A donor in a flat parabolic wire

The confinement has ω_x = 4. In effective atomic units and without spin, H = ½p² + 8x² − 1/r. Enclose E, the lowest level with odd parity under x → −x and even parity under y → −y, in the 2D continuum.

Bounds, including intermediate ones, are rounded outwards (lower ones down, upper ones up). Gaps and percentages come from the printed numbers.

Expanded, H = H₀ − 1/r with H₀ = ½p² + 8x². Its normal modes have Ω = 4 along x, with one quantum of 4 for the odd parity, and motion along y is free. So its spectrum in the sector starts at E₀ = 6.

Dropping the harmonic terms leaves the Coulomb level n = 3/2, so E ≥ −2/9. Giving 0.125p² to the attraction puts its level n = 3/2 at −(2/9)/0.25. Then H₀ − 0.125p² starts at 6·√0.75 ≥ 5.196. Together, E ≥ 4.307. From above, the trial function r e^(−λr) with n, abs(m) = 3/2, 1 has ⟨H⟩ = 0.5λ² − (2/3)λ + 30/λ², and λ = 3 gives E ≤ 5.834.

To prove E ≥ ε, show that H − ε has no negative eigenvalue. For a share t of the kinetic energy, write H − ε = [t(p² + λ²)/2 − 1/r] + W. The bracket is diagonal in the Sturmians, which are Coulomb functions with the common exponent λ and ⟨1/r⟩ = 1. Its entries are tλn − 1, with n = radial nodes + |m| + ½, so only the first few are negative. If W ≥ 0, then W ≥ WP(PWP)⁻¹PW for any projector P (Aronszajn), and with P on a few Sturmians that leaves a finite matrix. For one function φ, with w = ⟨s, Wφ⟩ on each Sturmian s, the determinant changes sign, so that one negative eigenvalue is lifted, if ⟨φ, Wφ⟩ + Σw²/(tλn − 1) < 0. Sturmians left out of a table have w = 0.

Take t = 0.16, λ = 3.5 and ε = 4.51. Then H₀ − 0.08p² starts at 6·√0.84 ≥ 5.4990. That is at least ε + tλ²/2 = 5.49, so W ≥ 0. For the single Sturmian φ with n, abs(m) = 3/2, 1,
  Wφ = [4.41/r − 10.635 + 8x²]φ.
The table has each operator's element between s and φ at λ = 1. By scaling, w is their sum with the weights −10.635/3.5 ≈ −3.0386 and 8/3.5³ ≈ 0.18659, plus 4.41 for s = φ.
s (n, abs(m)) | overlap | x² | w | tλn − 1 | w²/(tλn − 1)
3/2, 1 | 3/2 | 45/8 | 0.9017 | −0.16 | −5.082
5/2, 1 | −√3/2 | −45√3/8 | 0.8136 | 0.4 | 1.655
7/2, 1 | 0 | 45√6/16 | 1.285 | 0.96 | 1.720
7/2, 3 | 0 | 21√10/16 | 0.7744 | 0.96 | 0.6247
9/2, 1 | 0 | −9√10/16 | −0.3319 | 1.52 | 0.07247
9/2, 3 | 0 | −3√70/16 | −0.2927 | 1.52 | 0.05636
The last column and ⟨φ, Wφ⟩ = 0.9017 add up to −0.052 < 0. That lifts the bracket's only negative entry, so E ≥ 4.51.

Now P takes all Sturmians with n ≤ N. The upper bound is Rayleigh–Ritz's in the same shells, with its own λ, and both are checked in interval arithmetic.
N | functions | λ | t | lower | upper | gap/binding | seconds, given λ
3/2 | 1 | 3.5 | 0.16 | 4.51 | 5.9 | 1.1 | 0.008
5/2 | 2 | 5 | 0.092 | 4.54 | 5.34 | 0.65 | 0.009
7/2 | 4 | 4 | 0.123 | 4.63 | 4.96 | 0.27 | 0.01
11/2 | 9 | 4 | 0.115 | 4.719 | 4.818 | 0.081 | 0.01
15/2 | 16 | 5 | 0.08 | 4.753 | 4.789 | 0.029 | 0.01
21/2 | 30 | 6 | 0.058 | 4.7699 | 4.7787 | 0.0072 | 0.01
29/2 | 56 | 5 | 0.078 | 4.77443 | 4.77557 | 9.3e-4 | 0.01
41/2 | 110 | 6 | 0.058 | 4.775090 | 4.775168 | 6.4e-5 | 0.02
57/2 | 210 | 6 | 0.058 | 4.7751470 | 4.77514933 | 1.9e-6 | 0.06
81/2 | 420 | 6 | 0.058 | 4.775148905 | 4.775148927 | 1.8e-8 | 0.2
The binding energy obeys 1.224851073 ≤ E₀ − E ≤ 1.224851095, and relative gaps use its lower end. The earlier lower bounds fall short of the best upper one by 408% (free atom), 38% (shared kinetic energy) and 22% (one-function projection). For a host like ZnO (mass 0.27, permittivity 8) the energy unit is 115 meV, so this level lies about 141 meV below E₀.

Keeping only the lowest angular momenta, at N = 41/2 and the same λ, with t searched afresh:
max abs(m) | its weight in ψ at N = 81/2 (uncertified) | lower | upper
1 | 0.8519 | 4.58 | 5.21
3 | 0.1200 | 4.712 | 4.88
5 | 0.0220 | 4.750 | 4.807
7 | 0.0047 | 4.764 | 4.786
9 | 0.0011 | 4.7710 | 4.7786

The best Ritz function's moments (uncertified), with the first trial's in brackets, are ⟨1/r⟩ ≈ 1.54 (2.00), ⟨x²⟩ ≈ 0.346 (0.417) and ⟨y²⟩ ≈ 0.503 (0.139).

Varying a factor on the confining frequencies:
factor | E₀ | binding at least | at most
0.3 | 1.8 | 0.7807 | 0.7808
0.7 | 4.2 | 1.0720 | 1.0721
1 | 6 | 1.2248 | 1.2249
1.4 | 8.4 | 1.3880 | 1.3881

The sector's lowest level of H + gx² is concave in g, and its slope is the mean ⟨x²⟩. So the chords between lower bounds at ±g and E ≤ 4.775148927 enclose that mean.
g | lower at g | lower at −g | mean ≥ | ≤
2 | 5.431381619 | 4.035318379 | 0.328 | 0.370
0.2 | 4.844035908 | 4.705441474 | 0.3444 | 0.3486
0.02 | 4.782074033 | 4.768215575 | 0.34625 | 0.34667